A stack of two layers of electrons

Fermions with the Coulomb interaction fill parallel planes, each with density 1/(πr_s²) and a neutralizing background in that plane, with no tunnelling. In Hartree units, we bound the ground-state energy per particle, ε, for d = 1.5, 4 and 8.

Layer | Height z | Charge | r_s | Flavours | Principal masses
1 | 0 | −1 | 5 | 4 | 1
2 | d | −1 | 3 | 2 | 0.5, 2

Bounds on ε are rounded outwards (lower ones down, upper ones up). Gaps and the trial's gain come from the printed numbers.

A layer with ν flavours has kinetic energy at least t = 1/(ν m r_s²), and its Fermi sea has the exchange energy −8/(3π√ν r_s), with m the masses' geometric mean and exchange reduced by the ellipse. From above, each layer is independently a sea, a polarized sea or a crystal (a polarized determinant of Gaussians on a triangular lattice). Let x be its share of the particles.

Layer | Share x | t | Exchange | Best state | Kinetic | Potential
1 | 9/34 | 0.0100 | −0.0849 | crystal | 0.0504 | −0.1833
2 | 25/34 | 0.0556 | −0.194 | polarized | 0.1111 | −0.2747
So Σxt = 0.0435 and ε ≤ −0.155.

From below (Onsager, Lieb–Narnhofer), smear each charge of layer i, and its background, over a ball of radius Rᵢ, and let zᵢⱼ be the layers' distances. By Newton's theorem that can only lower repulsion. The smeared energy is positive, once the self-energies 3x/(5R) are added. A sheet's potential is −2πn|z|, so unsmearing the backgrounds costs xᵢ⟨|zᵢⱼ + h − h′| − zᵢⱼ⟩/r_s,j² for each ordered pair of layers, h and h′ being heights in their balls. Within a layer that's 18xR/(35r_s²). For hollow shells 3/5 and 18/35 become 1/2 and 2/3.

d = 1.5 | 1 | 2
R | 3.1 | 2.9
R/r_s | 0.62 | 0.97
self-energy | 0.0512 | 0.1521
own background | 0.0169 | 0.1218
The overlap 1–2 (3.1 + 2.9 > 1.5) costs 0.0279. So ε ≥ 0.0435 − 0.2033 − 0.1387 − 0.0279, which certifies −0.327.

d = 4 | 1 | 2
R | 4.2 | 3.1
R/r_s | 0.84 | 1.0
self-energy | 0.0378 | 0.1423
own background | 0.0229 | 0.1303
The overlap 1–2 (4.2 + 3.1 > 4) costs 0.0036. So ε ≥ 0.0435 − 0.1801 − 0.1532 − 0.0036, which certifies −0.294.

d = 8 | 1 | 2
R | 5.4 | 3.2
R/r_s | 1.1 | 1.1
self-energy | 0.0294 | 0.1379
own background | 0.0294 | 0.1345
The overlap 1–2 costs less than 0.0001. So ε ≥ 0.0435 − 0.1673 − 0.1639 − 0.0001, which certifies −0.288.

ε ≥ | d = 1.5 | d = 4 | d = 8
equal shells | −0.344 (R = 2.3) | −0.310 (R = 2.7) | −0.308 (R = 2.9)
unequal shells | −0.343 | −0.307 | −0.301
unequal balls | −0.327 | −0.294 | −0.288
best gap/0.199, the trial's gain over Σxt | 86% | 70% | 67%